Ground state of 22 particles with the Coulomb repulsion 1/r on a ring torus

22 identical classical particles lie on the torus (ρ − 1.5)² + z² = 1 (ρ is the distance from the z axis). Each of the 231 pairs adds v = 1/r, with r the straight-line distance. Enclose the lowest energy E₀ over all configurations.

Bounds are rounded outwards (lower ones down, upper ones up). Gaps come from the printed bounds, and shares of the gap are rounded so that they add up.

The tangent in r² at r = 3.62 gives v ≥ 0.41436 − 0.010541r² (rounded outwards). All points lie in a ball of squared radius 6.25, so Σ_pairs r² ≤ 3025, and E₀ ≥ 63.8. A regular 22-gon at ρ = 2.5 has the distances 0.712, 1.409, 2.077, 2.703, 3.274, 3.779, 4.206, 4.548, 4.797, 4.949, 5. Unrounded, they give v = 1.41, 0.710, 0.481, 0.370, 0.305, 0.265, 0.238, 0.220, 0.208, 0.202, 0.200, so E₀ ≤ 99.2.

The best of 600 numerical descents (point group Cs), with its particles grouped by place on the meridian, and with distances and energies from the unrounded positions:
particles | ρ | z | azimuths φ (°) | nearest r | Σv within
6 | 1.9 to 2.11 | 0.79 to 0.92 | 33 105 165 213 262 322 | 1.31 to 1.37 | 5.632
9 | 2.41 to 2.5 | −0.3 to 0.42 | 0 33 66 96 134 193 234 292 330 | 1.31 to 1.36 | 12.284
2 | 2.273 | −0.634 | 164 263 | 1.36 | 0.289
5 | 1.87 to 1.98 | −0.93 to −0.87 | 2 65 124 213 303 | 1.32 to 1.36 | 3.648
Pairs between rows add 21.581 (1 with 2), 4.510 (1 with 3), 10.233 (1 with 4), 6.575 (2 with 3), 18.147 (2 with 4), 4.051 (3 with 4). The total, verified and rounded up, gives E₀ ≤ 86.950.

Let K(x, x′) = Σ_m K_m(s, s′) cos m(φ − φ′), s being the place on the meridian. If each K_m is a positive semidefinite form in a few functions of s, then Σ_ij K, with i = j included, is a sum of squares. Subtracting it and sharing the one-body terms among the pairs gives E₀ ≥ 231 min [v − 2K(x, x′) + W(x) + W(x′)] with W = −K(x, x)/21. With functions adapted to the trial configuration above, a semidefinite program picks K at sampled positions, and the minimum is then bounded rigorously on small cells that cover all positions. Its dual, the relaxed optimum, is a pair distribution that no configuration need have. The table gives its (uncertified) particle count and mean z in zones cut midway between the rows above, omitting zones with under 0.01 and merging neighbours whose means nearly coincide. Gaps are relative to 22a|v′(a)| = 16.4, with a = 1.34 the median nearest distance.
functions for m = 0, 1, … | relaxed optimum | lower bound | gap | seconds
4 2 2 1 | 1.94 at 0.75, 16.35 at 0.06, 2.51 at −0.58, 1.2 at −0.8 | 79.76 | 44% | 6.5
6 3 3 2 1 1 | 11.01 at 0.67, 9 at −0.64, 1.99 at −0.85 | 84.70 | 14% | 5.9
8 5 5 4 3 2 2 1 | 6.58 at 0.82, 7.94 at 0.06, 2.29 at −0.66, 5.19 at −0.85 | 86.615 | 2.0% | 7.9
10 9 7 7 5 5 4 3 3 2 1 | 6.53 at 0.86, 8.9 at ≈0, 0.13 at −0.66, 6.44 at −0.87 | 86.885 | 0.40% | 12
13 12 11 10 9 7 6 6 5 4 4 3 2 1 1 | 6.17 at 0.87, 9.5 at 0.01, 0.32 at −0.61, 6.01 at −0.88 | 86.900 | 0.30% | 23

Of the best kernel's gap of 0.050 (with shares from unrounded values), 16% is the trial's Σ_ij K, led by m = 2 (5%). Passing from sampled positions to whole cells loses 45%, and the rest is pairs above the minimum.

In all, 86.900 ≤ E₀ ≤ 86.950, a gap of 0.30% against the tangent's 141%.